The vertical singlet–triplet gap of 2-chlorothiophene, by partitioning

2-Chlorothiophene, C₄H₃ClS, is the planar ring S–C(Cl)–CH–CH–CH, numbered 1 to 5 in that order, with Cl6 on C2. The ring atoms lie on a circle in the yz plane, with z pointing from its centre to S1 and numbers increasing from +z towards +y, and outside bonds are radial. It has S1–C2 = 1.73, C2–C3 = 1.39, C3–C4 = 1.42, C4–C5 = 1.38, C5–S1 = 1.72, C2–Cl6 = 1.72 and C–H = 1.09 Å. Ĥ is the Coulomb Hamiltonian of 8 π electrons (52 more are frozen) in 6 orbitals: π₁² π₂² π₃² π₄² of Hartree–Fock (RHF) in cc-pVDZ, and the 2 virtual π combinations closest to the STO-3G space. Its rounded integrals define a finite-basis problem, not the continuum one. Energies are in mEh, with totals counted from E(RHF) = −1010.219 Eh. The Fock levels are π₁ −560, π₂ −484 (60% on Cl6), π₃ −354 (53% on S1), π₄ −326 (32% on C5), π₅ 198 (32% on C2) and π₆ 341 (39% on C4). Percentages are uncertified weights of orbitals on atoms and, below, of vectors in excitations i → a of the RHF determinant (only the largest are listed). The active orbitals are then relaxed to minimize the mean energy of the two states below (CASSCF), and keep their names.

Bound G = E(triplet) − E(singlet) between the lowest states of each spin in these orbitals (labels in Cs), from growing sets of perturbatively selected configurations. Bounds are rounded outwards. Widths are taken from the printed bounds; other table entries, intermediate steps and diagnostics use unrounded values.

As an exception, the bounds on G come from the printed bounds on the two energies. The Ritz bound U is rounded up.

Each set starts from the heaviest configuration in its spin's lowest state, as found by an untimed diagonalization. The kept configurations give a Ritz bound U, with residual r. Replacing Ĥ's block among the others by anything smaller gives a lower bound, as a small Schur complement. Two choices are a flat floor q, and a scaled diagonal U + κ(D − U), with D each configuration's mean energy. The best q and κ are found from that whole block, and proved by Cholesky factorizations. For small r, the scaled bound is usually about U − e₂/κ, where e₂ = Σr²/(D − U) is the second-order correction.

The singlet (105 ¹A′ states) starts from RHF's occupations. Its largest second-order terms are 11.8 (π₄² → π₅²), 8.49 (π₃ π₄ → π₅ π₆) and 4.51 (π₃² → π₅²). With a residual norm of 183.38 and q = 177, the flat bound is 89.86 − √(87.14² + 183.38²) ≈ −113.2.
kept | ms | U | ‖r‖ | q | flat bound | e₂ | κ | scaled bound | state that limits κ
1 | 9 | 2.8 | 183 | 177 | −113.2 | 46.7 | 0.35 | −92.4 | 22% π₃ → π₅
4 | 8 | −17.8 | 155 | 218 | −97.0 | 26.8 | 0.47 | −69.5 | 28% π₃ → π₅
7 | 10 | −26.8 | 136 | 224 | −93.8 | 19.1 | 0.51 | −64.5 | 34% π₃ → π₅
15 | 8 | −41.4 | 88.4 | 239 | −70.6 | 6.48 | 0.59 | −52.9 | 31% π₃ → π₅
28 | 10 | −46.9 | 48.6 | 259 | −56.4 | 1.75 | 0.66 | −49.9 | 19% π₃² → π₅ π₆
47 | 13 | −48.72 | 23.7 | 265 | −51.13 | 0.363 | 0.68 | −49.31 | 23% π₃² → π₅ π₆
With 28 kept, the scaled bound is 0.75 under the uncertified −49.151, and the flat one 7.2. Plain U − e₂ is no bound: with 1 kept it gives −43.9, above that −49.151.

The triplet (105 ³A′ states) starts from π₄ → π₅. Left outside is a state that is 63% π₃ → π₅, too low for a useful κ. With a residual norm of 165.27 and q = 139, the flat bound is 142.35 − √(3.35² + 165.27²) ≈ −23.0.
kept | ms | U | ‖r‖ | q | flat bound | e₂ | κ | scaled bound | state that limits κ
1 | 7 | 145.8 | 165 | 139 | −23.0 | – | – | – | 63% π₃ → π₅
3 | 9 | 136.0 | 164 | 144 | −28.4 | 47.8 | 0.05 | −16.8 | 66% π₃ → π₅
7 | 8 | 113.7 | 139 | 147 | −13.2 | 24.5 | 0.19 | 30.0 | 60% π₃ → π₅
17 | 9 | 95.6 | 101 | 152 | −1.7 | 10.7 | 0.29 | 55.7 | 62% π₃ → π₅
28 | 9 | 89.1 | 75.7 | 154 | 19.2 | 5.15 | 0.33 | 72.1 | 59% π₃ → π₅
47 | 11 | 84.5 | 39.8 | 173 | 31.5 | 1.38 | 0.50 | 81.3 | 62% π₃ → π₅
With 28 kept, the scaled bound is 11 under the uncertified 82.735, and the flat one 64. Plain U − e₂ is no bound: with 3 kept it gives 88.2, above that 82.735. Ignoring the signs outside the kept 28, as Gershgorin's discs do, would cut κ from 0.33 to −0.16.

Row by row, with the better lower bound, G lies in [−25.8, 238.2], [1.0, 205.5], [56.8, 178.2], [97.1, 148.5], [119.0, 139.0] and [130.02, 133.81]. The last is [3.53, 3.65] eV, with a width of 2.9% of the uncertified |G| = 131.9 mEh. In this space the singlet is lower, as row 2 is the first to show.